H₂⁺ at a bond length of 2 in a spheroidal cavity and in an electric field: a lower bound from the local energy, built term by term

An electron moves around two fixed nuclei on the z axis: A, of charge 1, at z = −1, and B, of charge 1, at z = 1. Its distances are a from A and b from B. An electric field of −0.6 is parallel to z. A hard wall confines it to a + b ≤ 8. E is the ground-state energy. In atomic units, without the constant Coulomb energy between A and B,
  H = −∇²/2 + V, with V = −1/a − 1/b − 3z/5.
A large variational calculation gives E ≈ −1.666716 (computed). The task is to prove a lower bound without a basis set.

Use the prolate spheroidal coordinates λ = (a + b)/2 and μ = (a − b)/2, and let p = λ² − μ², so that 1 ≤ λ ≤ 4, −1 ≤ μ ≤ 1 and V = −2λ/p − 3λμ/5. The lowest state is unique and has no nodes, so it is a function of λ and μ. With Δ = ∇²,
  |∇λ|² = (λ² − 1)/p, |∇μ|² = (1 − μ²)/p, ∇λ·∇μ = 0, Δλ = 2λ/p, Δμ = −2μ/p.

The local energy of φ = exp(−S) is
  W = Hφ/φ = V + ΔS/2 − |∇S|²/2.
For any state ψ of this form, integration by parts gives ⟨ψ|H − W|ψ⟩ = ∫|∇ψ − ψ∇φ/φ|²/2 ≥ 0, so E ≥ inf W (Barta's inequality). Here S must be finite inside the region. It may have cusps, but no kink across a surface, which would add a delta function to W. W is concave in the coefficients of S, so optimizing them is a convex problem with one constraint for each configuration, and only a few constraints are active. Adding a multiple of f to S changes W at the rate Δf/2 − ∇S·∇f. It can raise the best bound by at most its coefficient times the sum of these rates, weighted by the active constraints' Lagrange multipliers. Limits are for ε → 0⁺. Where W diverges, the constraint is that its leading coefficient is not negative, and the rates are those of that coefficient. The rates use the printed coefficients. Multipliers and optimized values are only computed. The multipliers add up to 1, apart from those where W diverges, and negligible ones are left out. “Proved” means that W ≥ the bound, with its denominators cleared, was verified rigorously for all configurations by Bernstein subdivision. Proved bounds are rounded down, and the gaps and their percentages come from the bounds and E as printed.

Start with S = αλ + βμ + γ ln(4 − λ), for which
  W = −β²(1 − μ²)/(2p) + (α − 2)λ/p − βμ/p − 3λμ/5 − γλ/(p(4 − λ)) − γ(λ² − 1)/(2p(4 − λ)²) − (α − γ/(4 − λ))²(λ² − 1)/(2p).
With γ = −0.04, β = 0 and α = 2, E ≥ −4.3 is proved, which leaves a gap of 2.6 to the computed E.
At the optimum, the active constraints are:
  (1) λ = 3.7, μ = 1 (on the axis, 2.7 from B): multiplier 1
  (2) λ = 1, μ = ε − 1 (at A): εW → α/2 + β/2 − γ/6 − 1, multiplier 1.9
  (3) λ = 1 + ε, μ = 1 (at B): εW → α/2 − β/2 − γ/6 − 1, multiplier 1.7
Constraint (1) lies on μ = 1, where
  W = −3λ/5 − γλ/((4 − λ)(λ² − 1)) − γ/(2(4 − λ)²) − β/(λ² − 1) + (α − 2)λ/(λ² − 1) − (α − γ/(4 − λ))²/2.

Each new term comes from a scan of simple ones, with constants sized from the variational wave function. Every candidate in turn is added, with all the coefficients roughly optimized, and one is picked by how much of the gap it closes, with a penalty for a long Δf. The other candidates shown are sampled afterwards, favouring those that gain, but leaving out any that beat it or nearly tie. Pairs of the candidates shown are tried too, though some may be skipped. A pair is kept only if it looks clearly better than those tried that include the term picked and have no tiny coefficient. The search also tries dropping a term that it added earlier, or changing any constant in it. These tries are reported only when they are adopted.

Round 1. About 70 candidates are tried for a term δf, including these:
  f = ln(2 − μ²), Δf = (2(3μ² − 1)/(2 − μ²) + 4(μ⁴ − μ²)/(2 − μ²)²)/p.
  f = ln(3 + μ), Δf = ((μ² − 1)/(3 + μ)² − 2μ/(3 + μ))/p.
  f = ln(1.5 − μ²), Δf = (2(3μ² − 1)/(1.5 − μ²) + 4(μ⁴ − μ²)/(1.5 − μ²)²)/p.
  f = ln(3 + λ + μ), Δf = (2(λ − μ)/(3 + λ + μ) + (μ² − λ²)/(3 + λ + μ)²)/p.
With all the coefficients optimized again:
  f | rates at (1), (2), (3) | weighted sum | best δ | bound
  ln(2 − μ²) | 0.16, 1, 1 | 3.8 | 0.92 | −2.55
  ln(3 + μ) | −0.020, 0.25, −0.13 | 0.23 | 12 | −2.41
  ln(1.5 − μ²) | 0.32, 2, 2 | 7.5 | 0.57 | −2.62
  ln(3 + λ + μ) | −0.26, 0.33, 0 | 0.37 | 14 | −1.91
Keep ln(3 + λ + μ), so that S = αλ + βμ + γ ln(4 − λ) + δ ln(3 + λ + μ).
With δ = 14, γ = −1, β = −4.2 and α = −2.38, E ≥ −1.92 is proved, which leaves a gap of 0.25.
At the optimum, the active constraints are:
  (1) λ = 2.74, μ = 1 (on the axis, 1.7 from B): multiplier 0.8
  (2) λ = 1.38, μ = −1 (on the axis, 0.38 from A): multiplier 0.11
  (3) λ = 1.08, μ = 0.69 (0.39 from B): multiplier 0.09
  (4) λ = 4 − ε, μ = 0 (at the wall, in the midplane): ε²W → −15γ²/32 − 15γ/32, multiplier 0.5
Constraint (2) lies on μ = −1, where
  W = 3λ/5 + δ/((2 + λ)(λ² − 1)) + δλ/((2 + λ)(λ² − 1)) − δ/(2(2 + λ)²) − γλ/((4 − λ)(λ² − 1)) − γ/(2(4 − λ)²) + β/(λ² − 1) + (α − 2)λ/(λ² − 1) − (α + δ/(2 + λ) − γ/(4 − λ))²/2.

Round 2. About 70 candidates are tried for a term ηf, including these:
  f = ln(2 + λ), Δf = (2λ/(2 + λ) − (λ² − 1)/(2 + λ)²)/p.
  f = ln(5 + λ), Δf = (2λ/(5 + λ) − (λ² − 1)/(5 + λ)²)/p.
  f = ln(10 + λ²μ²), Δf = −2(λ²μ² − 10)/(10 + λ²μ²)².
  f = λμ⁴, Δf = 6λ(2μ² − 3μ⁴)/p.
With all the coefficients optimized again:
  f | rates at (1), (2), (3), (4) | weighted sum | best η | bound
  ln(2 + λ) | −0.037, −0.23, 0.43, 0 | −0.016 | −1.1 | −1.896
  ln(5 + λ) | −0.017, −0.11, 0.22, 0 | −0.0059 | −4.2 | −1.892
  ln(10 + λ²μ²) | −0.15, −0.44, 0.21, 0 | −0.15 | −1.6 | −1.798
  λμ⁴ | −1.8, −6.7, 2.6, 0 | −1.9 | −0.045 | −1.865
Keep ln(10 + λ²μ²), so that S = αλ + βμ + γ ln(4 − λ) + δ ln(3 + λ + μ) + η ln(10 + λ²μ²).
With η = −1.6, δ = 7.5, γ = −0.99, β = −2.5 and α = −0.76, E ≥ −1.803 is proved, which leaves a gap of 0.14.

So far, S = −0.76λ − 2.5μ − 0.99 ln(4 − λ) + 7.5 ln(3 + λ + μ) − 1.6 ln(10 + λ²μ²)
gives E ≥ −1.803. The gap is 5.2% of the first one.

The search went further. Those steps are left out, as each gained little or was not proved, but they did lead to a better bound. The best one proved is E ≥ −1.769, which leaves a gap of 0.10, and comes from
  S = −1.28λ − 2.84μ − 0.94 ln(4 − λ) + 10 ln(3 + λ + μ) − 1.4 ln(10 + λ²μ²) − 0.3μ²/(0.5 + μ²) + 0.002λ⁴.